Certified correlations of the spin-(1, ½, ½, ½, 3/2) Heisenberg chain of linked pentagons

Each cell n ∈ ℤ has spins aₙ, bₙ, cₙ, dₙ and fₙ of lengths 1, ½, ½, ½ and 3/2 (ħ = 1), and

H = Σₙ [aₙ·bₙ + bₙ·dₙ + dₙ·fₙ + aₙ·cₙ + cₙ·fₙ + fₙ·aₙ₊₁].

Bound the mean of O = cₙ·fₙ, averaged over n, in every ground state, and then other correlations.

Bounds, including those on probabilities, are rounded outwards (lower ones down, upper ones up). Widths and probabilities come from the printed bounds.

The spectrum of O runs from −1.25 to 0.75. A matrix-product state of bond dimension χ = 48 has energy at most U = −5.5205 per cell. A ground state of H is a trial state for H + tΣₙO, so if that operator's energy is at least L(t), then t⟨O⟩ ≥ L(t) − U.

For t = −0.5, that operator is the sum of the translates of

K = a₂·b₂ + b₂·d₂ + d₂·f₂ + a₂·c₂ + 0.5 c₂·f₂ + f₁·a₂.

The lowest sectors of K begin at −5.147 for total spin ½, −5.149 for 3/2 and −4.692 for 5/2. So ⟨O⟩ ≤ (−5.149 + 5.5205)/(−0.5) ≤ −0.743.

Averaged over translations, any state's density matrix on the consecutive sites a₁, b₁, c₁, d₁, f₁, a₂, b₂, c₂, d₂ (written a₁…d₂) has equal marginals on its first and last four spins. Minimizing the energy over all such matrices, at round values of t picked with hindsight from the optimization below, gives:

t | L(t) | ⟨O⟩
−0.5 | −5.026 | ≤ −0.989
−0.2 | −5.3174 | ≤ −1.015
−0.1 | −5.4233 | ≤ −0.972
0.2 | −5.7599 | ≥ −1.197
0.5 | −6.110 | ≥ −1.179
1 | −6.707 | ≥ −1.187

With t optimized for each side, and shown rounded, the interval closes as follows. Each row rests on separate certificates, which are not printed. At infinite t, H drops out, which leaves a bound on O alone, such as an end of its spectrum. Widths are fractions of the operator's spectral range.

best cluster tried of each length, by L(0) | L(0) | best t (lower, upper) | ⟨O⟩ | width | time
f₁…f₂ | −5.723 | ∞, −0.724 | −1.25 to −0.792 | 23% | 0.8 s
f₁…a₃ | −5.579 | 1.07, −0.48 | −1.197 to −0.859 | 17% | 1 s
d₁…a₃ | −5.556 | 0.92, −0.41 | −1.194 to −0.940 | 13% | 2 s
a₁…d₂ | −5.533 | 0.49, −0.26 | −1.179 to −1.019 | 8.0% | 3 s

Without any U, a₁…d₂ allows −1.25 to 0.75; with U = −3.819 (χ = 1), −1.25 to 0.75; with U = −5.098 (χ = 2), −1.25 to −0.347; with U = −5.381 (χ = 4), −1.249 to −0.734; with U = −5.5156 (χ = 8), −1.188 to −1.002.

The same method bounds other means. The last two columns, from the density matrix that gives L(0) and from the trial state, are uncertified.

operator | spectral range | proved on a₁…d₂ | width | at L(0) | trial state
aₙ·bₙ | 1.5 | −0.926 to −0.756 | 11% | −0.860 | −0.878
bₙ·dₙ | 1 | −0.157 to 0.064 | 22% | −0.038 | −0.040
dₙ·fₙ | 2 | −1.226 to −1.071 | 7.8% | −1.168 | −1.183
aₙ·cₙ | 1.5 | −0.470 to −0.226 | 16% | −0.350 | −0.308
cₙ·fₙ | 2 | −1.179 to −1.019 | 8.0% | −1.116 | −1.112
fₙ·aₙ₊₁ | 4 | −2.095 to −1.897 | 5.0% | −1.999 | −2.000
bₙ·cₙ | 1 | 0.043 to 0.175 | 13% | 0.116 | 0.110
cₙ·dₙ | 1 | 0.183 to 0.235 | 5.2% | 0.215 | 0.217
(fₙ·aₙ₊₁)² | 5.25 | 4.265 to 4.899 | 12% | 4.590 | 4.580

These averages over n have consequences, such as the following. The spins aₙ and bₙ are entangled for at least some n, as −0.756 < −0.5, the limit for separable states. The spins dₙ and fₙ are entangled for at least some n, as −1.071 < −0.75. The spins aₙ and cₙ add up to ½ with mean probability 48.4 to 64.7%. The spins cₙ and fₙ are entangled for at least some n, as −1.019 < −0.75. The sign of ⟨bₙ·dₙ⟩ stays open.